A two-dimensional donor in a disc with a magnetic field: local-energy bounds

In effective atomic units, H = ½(−i∇ + A)² − 2/r acts in the 2D continuum region r < 4, with ψ = 0 at r = 4. The vector potential A_φ = 0.125r describes a uniform field B = 0.25. States go as e^(imφ). Bound E, the lowest level with m = −1, from both sides. Levels are counted within that sector.

Bounds, including intermediate ones, are rounded outwards (lower ones down, upper ones up). Gaps and shortfalls come from the printed numbers.

Here ½(m/r + A_φ)² = 0.5/r² − 0.125 + 0.0078125r². The terms −0.125 + 0.0078125r² are at least −0.125. Removing the wall at r = 4 lowers every level, to the Coulomb level n = 1 + 1/2 = 3/2, so E ≥ −2²/(2·1.5²) − 0.125 ≥ −1.014. The tangent 2/r ≤ (1/2)/r² + 2 turns the empty cavity's Bessel order 1 into 0. That function's first positive zero exceeds 2.404, so E ≥ 2.404²/32 − 2 − 0.125 ≥ −1.945.

Put r = 4x and write the radial function as r f(x). On 0 < x < 1,
  Hf = [−x f″ − 3f′ − (16 + 4x − 4x³)f]/(32x).
The boundary condition is f(1) = 0. If f > 0 inside, E lies between the extremes of the local energy e = Hf/f (Barta). For e to stay finite, f needs f′(0) = −(16/3)f(0) (the cusp) and f″(1) = −3f′(1).

For f = a₀ + a₁x + a₂x² + a₃x³ that means 16a₀ + 3a₁ = 0, a₀ + a₁ + a₂ + a₃ = 0 and 3a₁ + 8a₂ + 15a₃ = 0, so f = 3 − 16x + 21x² − 8x³ = (1 − x)(3 − 13x + 8x²). It has a zero between 0 and 1/2, since f(1/2) = −3/4, and gives no bound.

Degree 6 allows:
  f = (1 − x)(60 − 260x + 518x² − 554x³ + 307x⁴ − 69x⁵) = 60 − 320x + 778x² − 1072x³ + 861x⁴ − 376x⁵ + 69x⁶,
  f′ = −320 + 1556x − 3216x² + 3444x³ − 1880x⁴ + 414x⁵,
  f″ = 1556 − 6432x + 10332x² − 7520x³ + 2070x⁴,
  32x·Hf = −1344x + 4912x² − 6384x³ + 2392x⁴ + 2372x⁵ − 3888x⁶ + 3168x⁷ − 1504x⁸ + 276x⁹,
  e = (−336 + 892x − 704x² − 106x³ + 487x⁴ − 485x⁵ + 307x⁶ − 69x⁷)/(480 − 2080x + 4144x² − 4432x³ + 2456x⁴ − 552x⁵).
Expand both polynomials in x^j(1 − x)^(7 − j):
j | numerator | denominator | ratio
0 | −336 | 480 | −0.700
1 | −1460 | 1280 | −1.141
2 | −2408 | 1744 | −1.381
3 | −2006 | 1888 | −1.063
4 | −897 | 1368 | −0.656
5 | −376 | 544 | −0.691
6 | −146 | 136 | −1.074
7 | −14 | 16 | −0.875
The denominators are positive, so f has no other zero and e is a weighted mean of the ratios. Rows 2 and 4, rounded outwards, prove −1.381 ≤ E ≤ −0.655. Subdivision sharpens that to −1.064 ≤ E ≤ −0.700, with e least near x = 0.40.

Degree 8 does better:
  f = (1 − x)(63 − 273x + 605x² − 869x³ + 851x⁴ − 548x⁵ + 208x⁶ − 35x⁷) = 63 − 336x + 878x² − 1474x³ + 1720x⁴ − 1399x⁵ + 756x⁶ − 243x⁷ + 35x⁸,
  f′ = −336 + 1756x − 4422x² + 6880x³ − 6995x⁴ + 4536x⁵ − 1701x⁶ + 280x⁷,
  f″ = 1756 − 8844x + 20640x² − 27980x³ + 22680x⁴ − 10206x⁵ + 1960x⁶,
  32x·Hf = −1900x + 9406x² − 20956x³ + 25997x⁴ − 17272x⁵ + 2913x⁶ + 4944x⁷ − 5184x⁸ + 2884x⁹ − 972x¹⁰ + 140x¹¹,
  e = (−1900 + 7506x − 13450x² + 12547x³ − 4725x⁴ − 1812x⁵ + 3132x⁶ − 2052x⁷ + 832x⁸ − 140x⁹)/(2016 − 8736x + 19360x² − 27808x³ + 27232x⁴ − 17536x⁵ + 6656x⁶ − 1120x⁷).
Expand both polynomials in x^j(1 − x)^(9 − j):
j | numerator | denominator | ratio
0 | −1900 | 2016 | −0.9425
1 | −9594 | 9408 | −1.0198
2 | −21802 | 22048 | −0.9888
3 | −31035 | 32448 | −0.9565
4 | −30957 | 31744 | −0.9752
5 | −21962 | 21600 | −1.0168
6 | −10440 | 10400 | −1.0038
7 | −3255 | 3360 | −0.9688
8 | −669 | 672 | −0.9955
9 | −62 | 64 | −0.9688
Rows 1 and 0, rounded outwards, prove −1.0198 ≤ E ≤ −0.9424. Subdivision sharpens that to −0.9915 ≤ E ≤ −0.9424, with e least near x = 0.70.

The next level in the sector is Δ ≈ 1.05 higher. Polynomials fitted to flatten e about a numerical solution's energy, checked exactly, give:
degree | lower | upper | gap/Δ | seconds
5 | −1.5 | −0.3 | 1.1 | 0.008
7 | −1.007 | −0.951 | 0.053 | 0.01
9 | −0.9844 | −0.9823 | 0.0020 | 0.01
11 | −0.983414 | −0.983371 | 4.1e-5 | 0.02
14 | −0.983392283 | −0.983392202 | 7.7e-8 | 0.03

At E ≈ −0.9834 the eigenfunction's series begins 1 − 5.33x + 14.1x² − 24.8x³ + 32.8x⁴ − 35.1x⁵, and f/63 begins 1 − 5.33x + 13.9x² − 23.4x³ + 27.3x⁴ − 22.2x⁵. The printed f of degree 8 has ⟨r⟩ ≈ 1.389, against 1.392 for the eigenfunction (both uncertified). Its bounds are 0.047 Δ apart, while its mean energy is only 7.6e-6 Δ above E (from unrounded values). The comparison bounds fall short of the best upper bound by 0.029 Δ (free atom) and 0.92 Δ (inverse-square tangent).

The sector's lowest level of H + gr² is concave in g, with slope ⟨r²⟩. Local-energy bounds put it above −0.9810535 at g = 0.001, above −0.9857394 at g = −0.001 and below −0.9833922 at g = 0. The two chords give 2.3387 ≤ ⟨r²⟩ ≤ 2.3472.